13 particles with the Yukawa repulsion exp(−2r)/r in a periodic 2D cell

13 identical classical particles lie in a periodic cell of area 13, which is a square. They and their images interact by v(r) = exp(−2r)/r. Enclose e₀, the least value of the energy per particle e.

Bounds, including those on the frustration, are rounded outwards (lower ones down, upper ones up). Gaps come from the printed bounds.

The edges are 3.606, 3.606, and the wave exp(2πik·x) with indices (n₁ n₂) has k² = q/13, where q = n₁² + n₂². Take Ewald's split v = s + w with s = ∫ exp(−τr²) exp(−1/τ) dτ/√(πτ) over τ > π, and let a hat denote the Fourier transform. Then e = b + ½ Σ s(r) + ½ Σ m ŵ(k). The first sum is over a particle's partners and images, averaged over particles, and the second over k ≠ 0, with m = |Σ exp(2πik·x)|²/169. The constant is b = [ŵ(0) − w(0)]/2 = 0.36505. Both sums are nonnegative, so e₀ ≥ 0.3650.

A Bravais lattice fits if its reciprocal basis has integer indices with determinant ±13. The best found are:
basis | q | first three r (partners) | ½ Σ s | ½ Σ m ŵ | e, at most
(3 2) (2 −3) | 13, 13 | 1 (4), 1.414 (4), 2 (4) | 0.019292 | 0.016632 | 0.40098
(1 3) (4 −1) | 10, 17 | 0.877 (2), 1.144 (2), 1.387 (2) | 0.0281 | 0.0235 | 0.4167
(1 2) (5 −3) | 5, 34 | 0.62 (2), 1.24 (2), 1.617 (2) | 0.1580 | 0.1167 | 0.640
(1 1) (7 −6) | 2, 85 | 0.392 (2), 0.784 (2), 1.177 (2) | 0.76 | 0.45 | 1.58
The best of 304 numerical descents is lower by 0.00041. A particle's nearest partners average 1.23 at 0.96–0.97, 1.23 at 1.00–1.01, 0.92 at 1.04–1.05, 0.62 at 1.11, 0.62 at 1.14 and 0.62 at 1.31, and its verified energy gives e₀ ≤ 0.40057.

Following Delsarte and Yudin, move a function g(x) = Σ g_k cos(2πk·x)/13 from the first sum to the second. Both stay nonnegative if g lies below s summed over images and g_k ≥ −ŵ(k), and the bound rises by [g₀ − g(0)]/2. Linear programs find g, and Taylor bounds on boxes prove the inequality. Gaps are relative to the 0.0355 between b and the upper bound. Unused waves have g_k = 0, so their ½ Σ m ŵ is dropped, which is listed for the best trial on the same scale. The relaxed (dual) optimum can give an unused wave an impossible m ≤ −0.002, and the first with k² < 5.5 is named.
q up to | waves | lower bound | gap | dropped | violated | seconds
4 | 12 | 0.3693 | 88% | 46% | m(2 1) = −0.26 | 0.1
8 | 24 | 0.3796 | 59% | 45% | m(3 0) = −0.36 | 0.04
13 | 44 | 0.3876 | 37% | 6.0% | m(4 2) = −0.12 | 0.2
29 | 96 | 0.39508 | 15% | under 0.1% | m(5 3) = −0.19 | 0.2
41 | 136 | 0.39532 | 15% | under 0.1% | m(6 5) = −0.042 | 0.2
65 | 212 | 0.39533 | 15% | under 0.1% | – | 0.09
So 0.39533 ≤ e₀ ≤ 0.40057.

Some waves of the best certificate, with m averaged over those related by symmetry (uncertified; 0 means zero within the solvers' tolerance):
indices | number | q | k | ŵ | ŵ + g_k | m, relaxed | m, trial
(1 0) | 4 | 1 | 0.277 | 0.687 | 0.722 | 0 | 2×10⁻⁵
(1 1) | 4 | 2 | 0.392 | 0.407 | 0.425 | 0 | 0.00032
(2 0) | 4 | 4 | 0.555 | 0.170 | 0.169 | 0 | 2×10⁻⁵
(2 1) | 8 | 5 | 0.620 | 0.116 | 0.108 | 0 | 0.00064
(2 2) | 4 | 8 | 0.784 | 0.0400 | 0.0261 | 0 | 4×10⁻⁵
(3 0) | 4 | 9 | 0.832 | 0.0287 | 0.0161 | 0 | 0.0077
(3 1) | 8 | 10 | 0.877 | 0.0207 | 0.00790 | 0 | 0.0059
(3 2) | 8 | 13 | 1.000 | 0.00812 | 0 | 0.28 | 0.40
(4 0) | 4 | 16 | 1.109 | 0.00331 | 0 | 0.30 | 0.11
(4 1) | 8 | 17 | 1.144 | 0.00246 | 0 | 0.24 | 0.088
(3 3) | 4 | 18 | 1.177 | 0.00184 | 0 | 0.21 | 0.012
(4 2) | 8 | 20 | 1.240 | 0.00104 | 0.00031 | 0 | 0.077
(5 1) | 8 | 26 | 1.414 | 0.000193 | 0.0014 | 0 | 0.23
Over all waves, and from unrounded values, the trial's ½ Σ (ŵ + g_k) m is 49% of the gap, with 25% from (5 1), and its pairs' s − g is the rest.

The infinite triangular crystal has e = 0.39354. This cell provably frustrates it, by between 0.0017 and 0.0071 per particle.